Bounds from concavity in the Hubbard model on the plaquette ladder at n = 1/2

Spin-½ electrons move on an infinite one-dimensional lattice with sites A, B, C and D in each cell. Each cell's bonds, with the far end's cell offset in brackets, are of three types:
  α (in plaquettes): A–B, C–D, with t = 1
  β (in plaquettes): A–C, B–D, with t = 1
  γ (between plaquettes): B–A(1), D–C(1), with t = 0.8
Each site has three bonds.

  H = −Σ_bonds t T_ij + Σ_sites U d_i,

with T_ij = Σ_σ (c†_iσ c_jσ + h.c.), n_i = n_i↑ + n_i↓ and d_i = n_i↑ n_i↓. Here U = 2. There are n = 1/2 electrons per site, or 2 per cell, and e is the ground-state energy per site. What do energy bounds at other values of U prove about w = ⟨∂H/∂U⟩ per site, in any ground state at U = 2?

Bounds on e and w are rounded outwards (lower ones down, upper ones up), and a tiny safety margin can shift even round values. Gaps come from the printed numbers.

Here w = ⟨d_i⟩, averaged over equivalent terms. The ground state at U = 2 is a trial state at any other U, so e(U) ≤ e(2) + (U − 2)w. A lower bound at a larger U therefore limits w from below, and one at a smaller U from above.

Lower bounds come from Anderson's argument. In a symmetry-averaged state equivalent terms have equal means, so one cell of H − μ Σ n_i has the same mean as any cluster operator h with the same total coefficient for each type of term. That mean is at least the lowest level of h over all particle numbers. All sites are equivalent. The coefficients are optimized on the sites A0 B0 D0 A1, and then on A0 B0 C0 D0 A1 B1 C1 D1, there with T_ij and S_i·S_j allowed on further pairs (S_i the spin at i), in 3 s a point. Sites are named by position, so B1 is site B of cell 1. Upper bounds are from matrix-product states of bond dimension up to 56. The gap between the two is given relative to the energy that the upper bound gains over uncorrelated sites, filled at random so as to minimize just the on-site terms. These have energy 0.

At U = 2, with sites numbered from 1 as listed, the coefficients on four sites, at μ = −0.67, round to
  h = −2 T_12 − 2 T_23 − 1.6 T_24 + 1.16 d_1 + 4.82 d_2 + 1.17 d_3 + 0.85 d_4 + 0.05 n_1 + 2.85 n_2 + 0.05 n_3 − 0.27 n_4.
With 0, 1, 2, … electrons the lowest levels are about 0.00, −2.15, −3.848, −3.833, −3.45, −2.76, −1.67, 4.36, 13.36. The proved minimum gives e ≥ [−3.8479 − 0.67 × 2]/4 ≥ −1.297.

At U = 4, the coefficients on four sites, at μ = −0.39, round to
  h = −2 T_12 − 2 T_23 − 1.6 T_24 + 2.41 d_1 + 9.38 d_2 + 2.41 d_3 + 1.8 d_4 − 0.1 n_1 + 2.15 n_2 − 0.11 n_3 − 0.38 n_4.
The levels are about 0.00, −2.47, −4.128, −4.095, −3.46, −1.94, 0.13, 6.58, 19.12. The proved minimum gives e ≥ [−4.1276 − 0.39 × 2]/4 ≥ −1.227.

The table's other lower bounds, including all those on 8 sites, come from separate certificates that are not shown. Unless stated otherwise, what follows uses the better lower bound in each row.
U | lower bound, 4 sites | lower bound, 8 sites | upper bound | gap
0 | −1.401 | −1.141 | – | –
0.5 | −1.371 | −1.112 | – | –
1 | −1.344 | −1.086 | −1.029 | 5.5%
1.5 | −1.320 | −1.063 | – | –
2 | −1.297 | −1.043 | −0.987 | 5.7%
3 | −1.259 | −1.011 | – | –
4 | −1.227 | −0.985 | −0.930 | 5.9%
6 | −1.178 | −0.947 | – | –
8 | −1.142 | −0.922 | – | –

The chords from U = 2 are:
  to 0: w ≤ (−0.987 + 1.141)/2 ≤ 0.077
  to 0.5: w ≤ (−0.987 + 1.112)/1.5 ≤ 0.084
  to 1: w ≤ (−0.987 + 1.086) ≤ 0.099
  to 1.5: w ≤ (−0.987 + 1.063)/0.5 ≤ 0.152
  to 3: w ≥ (−1.011 + 0.987) ≥ −0.024
  to 4: w ≥ (−0.985 + 0.987)/2 ≥ 0.001
  to 6: w ≥ (−0.947 + 0.987)/4 ≥ 0.010
  to 8: w ≥ (−0.922 + 0.987)/6 ≥ 0.010
So 0.010 ≤ w ≤ 0.077, from U = 8 and 0. The trial state has 0.036 (uncertified). With four sites the range is −0.026 to 0.207. The short chord to 3 is not the best, and over so small a step the gap 0.056 amounts to 0.056 in w.

At U = 1 the best chords go to 6 and 0: w ≥ (−0.947 + 1.029)/5 ≥ 0.016 and w ≤ (−1.029 + 1.141) ≤ 0.112, against 0.048 in the trial state.
At U = 4 the best chords go to 8 and 0.5: w ≥ (−0.922 + 0.930)/4 ≥ 0.002 and w ≤ (−0.930 + 1.112)/3.5 ≤ 0.052, against 0.022 in the trial state.
These two ranges overlap, so they do not prove that w changes at all. Concavity also fills in the table: e(2.5) is at least the average of −1.043 and −1.011, so at least −1.027, and at most −0.987 + 0.5 × (0.077) ≤ −0.948.